Onsager's bound with moving nuclei: two of charge 4 and mass 10, with seven of charge −1

In the 3D continuum and in atomic units, two particles of mass 10 and charge 4 and seven of mass 1 and charge −1 interact by Coulomb forces alone. No exchange symmetry is imposed. Bound E, the bottom of the spectrum at zero total momentum.

Final and intermediate bounds are rounded outwards (lower ones down, upper ones up), with their coefficients rounded in the safe direction. Gaps come from the printed bounds.

1. Equal shares. Drop the repulsions, and let each particle split its kinetic energy equally among its attractive pairs. Each of the 14 pairs is a hydrogen atom, ak² − 4/r ≥ −16/(4a), where k is conjugate to r and a = 1/140 + 1/4 = 9/35. So E ≥ −224/(4·(9/35)) = −1960/9 ≥ −217.8.

2. Tuned shares. Write the momenta as Q/2 + uᵢ for the positive particles and −Q/7 + vⱼ for the negative ones, where Σ uᵢ = Σ vⱼ = 0. Let S = Σ uᵢ² and S′ = Σ vⱼ². The commutators of rᵢⱼ with uᵢ, −vⱼ and Q are 1/2, 6/7 and 1 times the canonical one. The kinetic energy is S/20 + S′/2 + 27Q²/280. Since (1/2)·0.153 + (6/7)·0.903 + 0.1495 = 1, k = 0.153uᵢ − 0.903vⱼ + 0.1495Q is conjugate to rᵢⱼ, and Σ k² ≤ 0.16387S + 1.6309S′ + 0.31291Q². With a = 0.305, aΣ k² is at most the kinetic energy, term by term, so E ≥ −224/(4·0.305) = −11200/61 ≥ −183.7.

3. Onsager's argument. Split 1/r = w + s with s = δ/(e^(δr) − 1). At wavenumber cδ, w's Fourier transform is proportional to 1/c² − Σ 2n/(n² + c²)², which is positive (Mathieu). So Σ qᵢqⱼw ≥ 0 with i = j included, and w(0) = δ/2. The w terms of all pairs are at least −(2·16 + 7)δ/4. Of the s terms keep only the attractions, with the last step's a and Hulthén's ak² − 4s ≥ −(4 − aδ)²/(4a):
E ≥ −14(4 − 0.305δ)²/(4·0.305) − 39δ/4 ≥ −183.7 + 73δ/4 − 1.0675δ². At δ = 8.5, E ≥ −105.8.

4. A trial state. Form two separate atoms. In a product of e^(−ζr) about a nucleus, the recoil's cross terms vanish, and the reduced mass is 10/11. Each pair repels by 5ζ/8.
With three particles attached, the energy 1.65ζ² − 12ζ + 15ζ/8 is −10935/704 at ζ = 135/44.
With four particles attached, the energy 2.2ζ² − 16ζ + 15ζ/4 is −12005/704 at ζ = 245/88.
So E ≤ −10935/704 − 12005/704 = −5735/176 ≤ −32.5.

Result: −105.8 ≤ E ≤ −32.5. Relative to the trial state's total binding, 32.5, the gaps are 570% (equal shares), 465% (tuned shares) and 226% (Onsager).

Second case. Two particles of mass 50 and charge 4 and seven of mass 1 and charge −1 interact by Coulomb forces alone.

1. Equal shares. Each of the 14 pairs is a hydrogen atom, ak² − 4/r ≥ −16/(4a), where k is conjugate to r and a = 1/700 + 1/4 = 44/175. So E ≥ −224/(4·(44/175)) = −2450/11 ≥ −222.8.

2. Tuned shares. The kinetic energy is S/100 + S′/2 + 107Q²/1400. Since (1/2)·0.0725 + (6/7)·0.959 + 0.14175 = 1, k = 0.0725uᵢ − 0.959vⱼ + 0.14175Q is conjugate to rᵢⱼ, and Σ k² ≤ 0.036794S + 1.8394S′ + 0.28131Q². With a = 0.271, aΣ k² is at most the kinetic energy, term by term, so E ≥ −224/(4·0.271) = −56000/271 ≥ −206.7.

3. Onsager's argument. The w terms of all pairs are at least −(2·16 + 7)δ/4.
E ≥ −14(4 − 0.271δ)²/(4·0.271) − 39δ/4 ≥ −206.7 + 73δ/4 − 0.9485δ². At δ = 9.6, E ≥ −119.0.

4. A trial state. Form two separate atoms. In a product of e^(−ζr) about a nucleus, the recoil's cross terms vanish, and the reduced mass is 50/51. Each pair repels by 5ζ/8.
With three particles attached, the energy 1.53ζ² − 12ζ + 15ζ/8 is −18225/1088 at ζ = 225/68.
With four particles attached, the energy 2.04ζ² − 16ζ + 15ζ/4 is −60025/3264 at ζ = 1225/408.
So E ≤ −18225/1088 − 60025/3264 = −28675/816 ≤ −35.1.

Result: −119.0 ≤ E ≤ −35.1. Relative to the trial state's total binding, 35.1, the gaps are 535% (equal shares), 489% (tuned shares) and 239% (Onsager).